³⁶Cl in the d5/2–s1/2–d3/2 shell model with pairing and quadrupole forces, spin 0

³⁶Cl is modelled as nine protons and eleven neutrons outside an inert ¹⁶O core, in the finite basis of the orbits 0d5/2, 1s1/2 and 0d3/2 at ε = 0, 0.9 and 5.1 MeV. They interact only through isovector pairing of time-reversed states, with G = 0.8 MeV (so that a J = 0 pair in one orbit gains (j + ½)G), and the force −0.2 MeV·(r₁r₂/b²)² P₂(cos θ₁₂) between distinct nucleons, for oscillator orbitals of length b. Bound E, the lowest of the 25 levels with spin I = 0.

Bounds are rounded outwards (lower ones down, upper ones up). Gaps come from the printed numbers.

Diagonal elements of the interaction V, in MeV:
d5/2–d5/2, J = 0…5: −2.96, −0.37, −0.06, 0.23, 0.28, −0.20
d5/2–s1/2, J = 2, 3: 0.08, −0.40 (T = 0) and −0.08, 0.40 (T = 1)
d5/2–d3/2, J = 1…4: −0.43, 0.15, 0.22, −0.20 (T = 0) and −0.35, −0.04, 0.40, −0.08 (T = 1)
s1/2–s1/2, J = 0, 1: −0.80, 0
s1/2–d3/2, J = 1, 2: −0.40, −0.08 (T = 0) and 0.40, 0.08 (T = 1)
d3/2–d3/2, J = 0…3: −2.09, −0.10, 0.29, −0.10
Between J = 0 pairs in d5/2, s1/2, d3/2, V ≈ [−2.96, −2.08, −2.13; −2.08, −0.80, −1.70; −2.13, −1.70, −2.09].

Average over all determinants of protons (d5/2)⁶ (s1/2)² (d3/2)¹, neutrons (d5/2)⁶ (s1/2)² (d3/2)³. Pair counts times means of the unrounded V, isospin 0 then 1, are 21·(−0.080) + 45·(−0.048) for d5/2–d5/2, 12·(−0.200) + 36·0.200 for d5/2–s1/2, 12·(−0.035) + 36·0.035 for d5/2–d3/2, 3·0 + 3·(−0.800) for s1/2–s1/2, 4·(−0.200) + 12·0.200 for s1/2–d3/2 and 1.875·(−0.098) + 4.125·(−0.103) for d3/2–d3/2. With Σε = 24, this centroid, taken without regard to spin, is 24.39.

H is the sum over 190 pairs of V + (ε₁ + ε₂)/19, whose lowest eigenvalues, with their (J, T), are at least −5.887 (0, 1), −1.151 (1, 0), −0.860 (3, 0) and −0.776 (2, 1). So E ≥ 190·(−5.887) ≥ −1118.53.

Minimizing ⟨H⟩ over two-body density matrices that obey necessary conditions gives a lower bound. Coupled to good angular momentum, the matrix has 63 entries, with ⟨I²⟩ = 0 and ⟨T²⟩ ≥ 2. D, Q and G require ⟨O†O⟩ ≥ 0 for O = aa, a†a† and a†a, and T1 and T2 require ⟨O†O + OO†⟩ ≥ 0 for a†a†a† and a†a†a, in blocks labelled by the rank and isospin of O. Where a row's optimum clearly violates a block not yet imposed, one is named. The last row gives up isospin averaging, to fix exactly Z = 9 valence protons.
conditions | blocks, largest size | E ≥ | gap | violated eigenvalue | time
D | 10, 5 | −660.94 | 11262% | G(1, 0): −30 | 30 ms
DQ | 20, 5 | 9.13 | 223% | G(1, 0): −0.47 | 40 ms
DG | 22, 8 | 14.65 | 132% | Q(1, 0): −0.20 | 70 ms
DQG | 32, 8 | 18.25 | 73% | T2(5/2, 1/2): −0.023 | 80 ms
+T1 | 45, 22 | 18.25 | 73% | T2(5/2, 1/2): −0.023 | 0.2 s
+T2 | 60, 66 | 18.81 | 64% | – | 1 s
+sharp Z | 64, 130 | 21.52 | 19% | – | 20 s
From above, diagonalization (394 states, 0.2 s) gives 22.69. So 21.52 ≤ E ≤ 22.69 MeV, with the lower bound from the +sharp Z row, whose own certificate isn't printed. Gaps to that upper bound are shares of 6.07 MeV, the depth of V's lowest eigenvalue.

In the trial state, the DQG certificate's squares make up its gap of 4.44 MeV (T² 91%, Q 6%, G 3%). Of its 12 G blocks, these matter most. Listed, from unrounded values, are the lowest eigenvalue at the DQ optimum, the MeV lost if the block is dropped, its squares' value in the trial state, and the main transitions in its leading square (where that is well determined).
block | eigenvalue | loss | value | transitions
(3, 0) | −0.47 | 1.6 | 0.02 | 52% d3/2→d3/2, 38% d3/2→d5/2, 5% s1/2→d5/2
(1, 0) | −0.47 | 1.3 | 0.04 | –
(2, 0) | −0.42 | 0.28 | 0.05 | 48% d3/2→d5/2, 21% d3/2→s1/2, 18% s1/2→d5/2
(4, 0) | −0.13 | 0.061 | 0.03 | 93% d3/2→d5/2, 7% d5/2→d3/2
(5, 0) | −0.01 | 0.022 | 0.004 | 100% d5/2→d5/2

The orbits' occupations (uncertified), and the number of pairs in the fullest J = 0 isotriplet:
optimum | d5/2 | s1/2 | d3/2 | pairs
DQ | 10.65 | 3.25 | 6.10 | 6.48
DQG | 11.65 | 3.63 | 4.72 | 3.49
+T1 | 11.65 | 3.63 | 4.72 | 3.49
+T2 | 11.69 | 3.71 | 4.60 | 3.38
diagonalization | 11.68 | 3.73 | 4.60 | 3.19

With ⟨H⟩ ≤ 22.69 added, the last rung proves that the lowest state has, on average, 10.74 to 11.92 nucleons in d5/2, 2.80 to 4.00 in s1/2 and 4.26 to 5.82 in d3/2. So d5/2 holds at least 0.08 fewer than the 12 of simple filling.